Random isotopes in a harmonic bcc lattice: the zero-point energy

Atoms of mass 1 (A) and 2 (B) on an infinite bcc lattice with A atoms at the corners of cubes and B atoms at their centres move in three dimensions. A spring along the unit vector d costs ½K(d·(x_i − x_j))², with K = 4 to first neighbours (4 springs per atom) and K = 1 to second neighbours (3 springs per atom). Independently, with probability 1/5, each A atom has its mass multiplied by 3.
Bound the quantum ground-state energy per atom, e, with ħ = 1.

Bounds and ranges, including those in percent, are rounded outwards (lower ends down, upper ends up). Gaps and other percentages come from the printed bounds.

Let ξ = 1 or 1/3 be the factor on an A atom's inverse mass, so that ξ_k = ⟨ξᵏ⟩ = 13/15, 37/45, 109/135, 65/81. With D the force-constant matrix in mass-weighted coordinates, e = ½ tr √D per atom. This is 4.373390 to 4.374513 if every ξ = 1, and 3.287948 to 3.288721 if every ξ = 1/3. It is jointly concave in the ξ's and, as a trace norm, jointly convex in their square roots. By Jensen's inequality, the uniform crystal with ξ = 13/15 gives e ≤ 4.19562, and that with ξ = 0.838 ≤ ⟨√ξ⟩² gives e ≥ 4.15444. With Φ the force constants, D has the spectrum of D′ = √Φ M⁻¹ √Φ, which is linear in the ξ's. Raising one ξ lowers D′^(−1/2), and with it the slope of e in any other, so e is also concave in the probability. Two pure domains thus give e ≥ 4/5 × 4.373390 + 1/5 × 3.287948 ≥ 4.15630.

At most μ₀ = 3 modes per atom can have ω > 0. The moments μ_k = tr Dᵏ per atom are sums over closed walks on the atoms. Staying has the matrix weight Σ K ddᵀ/m, and stepping along a spring −K ddᵀ/m. Using one A atom j times brings a factor ξ_j:
μ₁ = 19/2 + 19ξ₁ = 779/30
μ₂ = 731/12 + 64ξ₁ + (722/3)ξ₂ + 3ξ₁² = 854599/2700
μ₃ = 14231/36 + 624ξ₁ + 1216ξ₂ + 32ξ₁² + (27436/9)ξ₃ + 114ξ₁ξ₂ ≈ 4502.536
μ₄ = 1120787/432 + (49216/9)ξ₁ + 11904ξ₂ + (34688/27)ξ₁² + (184832/9)ξ₃ + (12032/9)ξ₁ξ₂ + (1042568/27)ξ₄ + (5776/3)ξ₁ξ₃ + (2897/3)ξ₂² + 6ξ₁²ξ₂ ≈ 68610.79

Now 2e sums ω over the modes, and μ_k sums ω²ᵏ. By Hölder's inequality, e ≤ ½√(μ₀μ₁) ≤ 4.4131 and e ≥ ½√(μ₁³/μ₂) ≥ 3.7187. Polynomials that are nonnegative for ω ≥ 0 and have no odd power beyond ω, summed over the modes, do better:
(ω − 2)²(ω − 4)²(ω² + 12ω + 44) = ω⁶ − 48ω⁴ + 1200ω² − 3456ω + 2816 ≥ 0, so 6912e ≤ 2816μ₀ + 1200μ₁ − 48μ₂ + μ₃, or e ≤ 4.1837.
ω(ω − 2)²(ω − 4)²(11ω³ + 132ω² + 556ω + 864) = 11ω⁸ − 456ω⁶ + 6576ω⁴ − 47360ω² + 55296ω ≥ 0, so 110592e ≥ 47360μ₁ − 6576μ₂ + 456μ₃ − 11μ₄, or e ≥ 4.0400.

Such polynomials with n double roots need the moments up to μ_2n, and the best roots are Gauss nodes. The moments are exact, from an expansion in the fluctuations of ξ with the listed number of terms.
n | μ_2n/μ_(2n−1) | terms | e ≥ | e ≤ | gap/upper bound | seconds from n − 1 to n
2 | 15.2 | 6199 | 4.0731 | 4.1831 | 2.6% | 0.02
3 | 16.1 | 53941 | 4.1273 | 4.1653 | 0.91% | 0.2
4 | 16.5 | 407903 | 4.1457 | 4.1601 | 0.35% | 1
5 | 16.8 | 2966503 | 4.15152 | 4.15873 | 0.17% | 14
The moments haven't caught up with the lower bound from uniform crystals, and 4.15630 ≤ e ≤ 4.15873.

The random mixture lies at most 0.059% above two pure domains. At other probabilities, with n = 4 or the domains for the lower bound:
probability | μ₁ | μ₂ | e ≥ | e ≤ | excess over domains
0.1 | 817/30 | 342.54 | 4.2648 (domains) | 4.2684 | at most 0.084%
0.25 | 76/3 | 8195/27 | 4.1020 (domains) | 4.1059 | at most 0.095%
0.5 | 133/6 | 25771/108 | 3.8306 (domains) | 3.8350 | at most 0.12%
0.75 | 19 | 1565/9 | 3.5593 (domains) | 3.5637 | at most 0.13%
0.9 | 17.1 | 135.13 | 3.3964 (domains) | 3.4003 | at most 0.12%